Casimir bounds for spins 1 on a truncated tetrahedron with capped hexagons

All 16 sites have spin s = 1. H = Σ J Sᵢ·Sⱼ over 42 bonds:
J = 2 on 1–2, 1–3, 1–6, 1–13, 2–3, 2–12, 2–13, 4–8, 4–9, 6–7, 6–13, 6–14, 7–14, 8–9, 11–12, 11–16, 12–13, 12–16, 13–14, 13–16, 14–16
J = 1 on 1–5, 2–10, 3–4, 3–5, 3–10, 4–5, 4–10, 5–6, 5–7, 5–8, 7–8, 7–15, 8–15, 9–10, 9–11, 9–15, 10–11, 10–12, 11–15, 14–15, 15–16
Bound E₀, the lowest of its 4.3×10⁷ energies, by splitting H into solvable pieces.

Bounds are rounded outwards (lower ones down, upper ones up). Gaps, the slack and its shares come from the printed numbers.

If H is a sum of pieces, E₀ is at least the sum of their lowest eigenvalues. S(A) sums the spins on the sites A, so S(A)² = Σ s(s+1) + 2Σ Sᵢ·Sⱼ. Two such spins of sizes a and b, coupled to c (written a ⊗ b → c), have S(A)·S(B) = [c(c+1) − a(a+1) − b(b+1)]/2. Images are under the 6 symmetries generated by (1 2)(5 10)(6 12)(7 11)(8 9)(14 16) and (1 6)(2 14)(3 7)(4 8)(10 15)(12 16).

Minimizing each bond, E₀ ≥ −21×2×1×(1 + 1) − 21×1×(1 + 1) = −126. That would need S₅·S(1,3,4,6,7,8) = −6×2 = −12, below its minimum −7.

A star is a site with some of its neighbours. A linear program shares the couplings among stars:
  S₁₃·S(1,2,6,12,14,16) ≥ −1×(6 + 1) = −7
  S₁·S(2,3,5,6,13) ≥ −1×(5 + 1) = −6 [6 images]
  S₄·S(3,5,8,9,10) ≥ −1×(5 + 1) = −6; likewise S₈·S(4,5,7,9,15) and S₉·S(4,8,10,11,15)
  S₃·S(1,2,5,10) ≥ −1×(4 + 1) = −5; likewise S₇·S(5,6,14,15) and S₁₁·S(10,12,15,16)
Pairs in several pieces get their full J: 2×1 = 2 on 1–2, 1–3, 1–6, 1–13, 4–8 (and pairs equivalent by symmetry). So E₀ ≥ −7 − 6×6 − 3×6 − 3×5 = −76. No weights do better: ⟨Sᵢ·Sⱼ⟩ = −1 on 1–2, 1–5, 3–4, 3–5, 4–8; −1.5 on 1–3, 4–5; −4/3 on 1–6; −7/6 on 1–13 (and images) obeys all such inequalities at this energy. But it makes S(1,2,3)² = 6 + 2×(−1 − 2×1.5) = −2, below its minimum 0.

Adding triangles:
  0.75 S(1,2,3)² ≥ 0; likewise S(6,7,14)² and S(11,12,16)²
  0.25 S(1,2,13)² ≥ 0; likewise S(6,13,14)² and S(12,13,16)²
  0.25 S(1,3,5)² ≥ 0; likewise S(2,3,10)², S(5,6,7)², S(7,14,15)², S(10,11,12)² and S(11,15,16)²
  0.25 S(1,5,6)² ≥ 0; likewise S(2,10,12)² and S(14,15,16)²
  0.75 S(1,6,13)² ≥ 0; likewise S(2,12,13)² and S(13,14,16)²
  0.25 S(3,4,5)² ≥ 0; likewise S(3,4,10)², S(5,7,8)², S(7,8,15)², S(9,10,11)² and S(9,11,15)²
  0.25 S(4,5,8)² ≥ 0; likewise S(4,9,10)² and S(8,9,15)²
  0.75 S(4,8,9)² ≥ 0
Pairs in several pieces get their full J: 1.5 + 0.5 = 2 on 1–2, 1–3, 1–6, 1–13, 4–8; 2×0.5 = 1 on 1–5, 3–4, 3–5, 4–5 (and pairs equivalent by symmetry). Subtract the squares' s(s+1) terms, 31.5×2 = 63. So E₀ ≥ −63. Bicliques such as S(1,2)·S(3,13) gain nothing.

Any state's mean energy bounds E₀ from above. A collinear state with 2, 3, 4, 6, 8, 11, 12, 14 down frustrates 14 bonds and gives −14×2 − 14×1 + 7×1 + 7×2 = −21. In a coupled state Sᵢ acts as gᵢS(A) (projection theorem), with g = 1 at first. Joining A to B adds the energy K times the product S(A)·S(B), where K = Σ J gᵢgⱼ over the bonds between them:
  Align S(1,14) to 2: g = 1/2.
  Align S(3,13) to 2: g = 1/2.
  Align S(4,8) to 2: g = 1/2, inner bonds 2×1 = 2.
  Align S(5,9) to 2: g = 1/2.
  Align S(6,15) to 2: g = 1/2.
  Align S(10,16) to 2: g = 1/2.
  S(6,15) with S₇, 2 ⊗ 1 → 1: product (2 − 6 − 2)/2 = −3, K = 2×(1/2) + 1×(1/2) = 1.5, energy −4.5; g scales by (6 − 3)/2 = 3/2 and −1/2.
  S(10,16) with S₁₁, 2 ⊗ 1 → 1: product (2 − 6 − 2)/2 = −3, K = 1×(1/2) + 2×(1/2) = 1.5, energy −4.5; g scales by (6 − 3)/2 = 3/2 and −1/2.
  S(4,8) with S(5,9), 2 ⊗ 2 → 0: product (0 − 6 − 6)/2 = −6, K = 2×1×(1/2)×(1/2) + 2×2×(1/2)×(1/2) = 1.5, energy −9.
  S₂ with S(10,11,16), 1 ⊗ 1 → 2: product (6 − 2 − 2)/2 = 1, K = 1×(3/4) = 0.75, energy 0.75; g scales by 1/2 and 1/2.
  S(2,10,11,16) with S₁₂, 2 ⊗ 1 → 1: product (2 − 6 − 2)/2 = −3, K = 2×(1/2) + 1×(3/8) + 2×(−1/4) + 2×(3/8) = 1.625, energy −4.875; g scales by (6 − 3)/2 = 3/2 and −1/2.
  S(2,10,11,12,16) with S(3,13), 1 ⊗ 2 → 1: product (2 − 2 − 6)/2 = −3, K = 2×2×(1/2)×(3/4) + 1×(1/2)×(9/16) + 2×(−1/2)×(1/2) + 2×(1/2)×(9/16) = 59/32, energy −177/32; g scales by (2 − 3)/2 = −1/2 and 3/2.
  S(1,14) with S(2,3,10,11,12,13,16), 2 ⊗ 1 → 1: product (2 − 6 − 2)/2 = −3, K = 2×(−3/8)×(1/2) + 3×2×(1/2)×(3/4) + 2×(−9/32)×(1/2) = 51/32, energy −153/32; g scales by (6 − 3)/2 = 3/2 and −1/2.
  S(1,2,3,10…14,16) with S(6,7,15), 1 ⊗ 1 → 0: product (0 − 2 − 2)/2 = −2, K = 2×2×(3/4)×(3/4) + 1×(−3/32)×(3/4) + 2×(−3/8)×(3/4) + 2×(−1/2)×(3/4) + 1×(3/4)×(3/4) + 1×(9/64)×(3/4) = 393/256, energy −393/128.
So E₀ ≤ 2 − 2×4.5 − 9 + 0.75 − 4.875 − 177/32 − 153/32 − 393/128 = −4289/128, with S = 0.

method | certified E₀ | relative gap to −37.593
42 bonds | ≥ −126.000 | 235%
+ 540 stars | ≥ −76.000 | 102%
+ 28 triangles | ≥ −63.000 | 68%
+ 42 bicliques | ≥ −63.000 | 68%
+ mixtures of S(A)², S(B)², S(A)·S(B) on pairs, ≤ 6 connected sites, stars or bicliques (0.8 s) | ≥ −45.742 | 22%
SDP, ⟨O†O⟩ ≥ 0 for O linear in the spins (26 moments, <0.1 s) | ≥ −51.986 | 38%
SDP, O quadratic (1302 moments, 3 s) | ≥ −40.451 | 7.6%
collinear | ≤ −21.000 | 44%
coupled | ≤ −33.507 | 11%
matrix-product state (80 multiplets kept, S = 0, 4 s) | ≤ −37.593 | 0

Uncertified ⟨Sᵢ·Sⱼ⟩, averaged over images, in the matrix-product state (coupled state in brackets): −0.759 (−0.563) on 1–2, −0.659 (−0.625) on 1–3, −0.152 (−0.285) on 1–5, −0.904 (−0.734) on 1–6, −0.505 (−0.484) on 1–13, −0.223 (0.000) on 3–4, −0.726 (−0.617) on 3–5, −0.526 (−0.500) on 4–5, −0.759 (−0.667) on 4–8. The last split's slack, −37.593 + 63 = 25.407, divides among its pieces by how far their means in that state (from unrounded correlations) exceed their minima:
piece | mean | minimum | share with images
0.75 S(1,6,13)² | 1.63 | 0 | 19%
0.25 S(3,4,5)² | 0.76 | 0 | 18%
0.25 S(1,3,5)² | 0.73 | 0 | 17%
0.75 S(1,2,3)² | 1.4 | 0 | 17%
0.25 S(1,5,6)² | 0.90 | 0 | 11%
0.25 S(1,2,13)² | 0.62 | 0 | 7%
0.25 S(4,5,8)² | 0.59 | 0 | 7%
0.75 S(4,8,9)² | 1.1 | 0 | 4%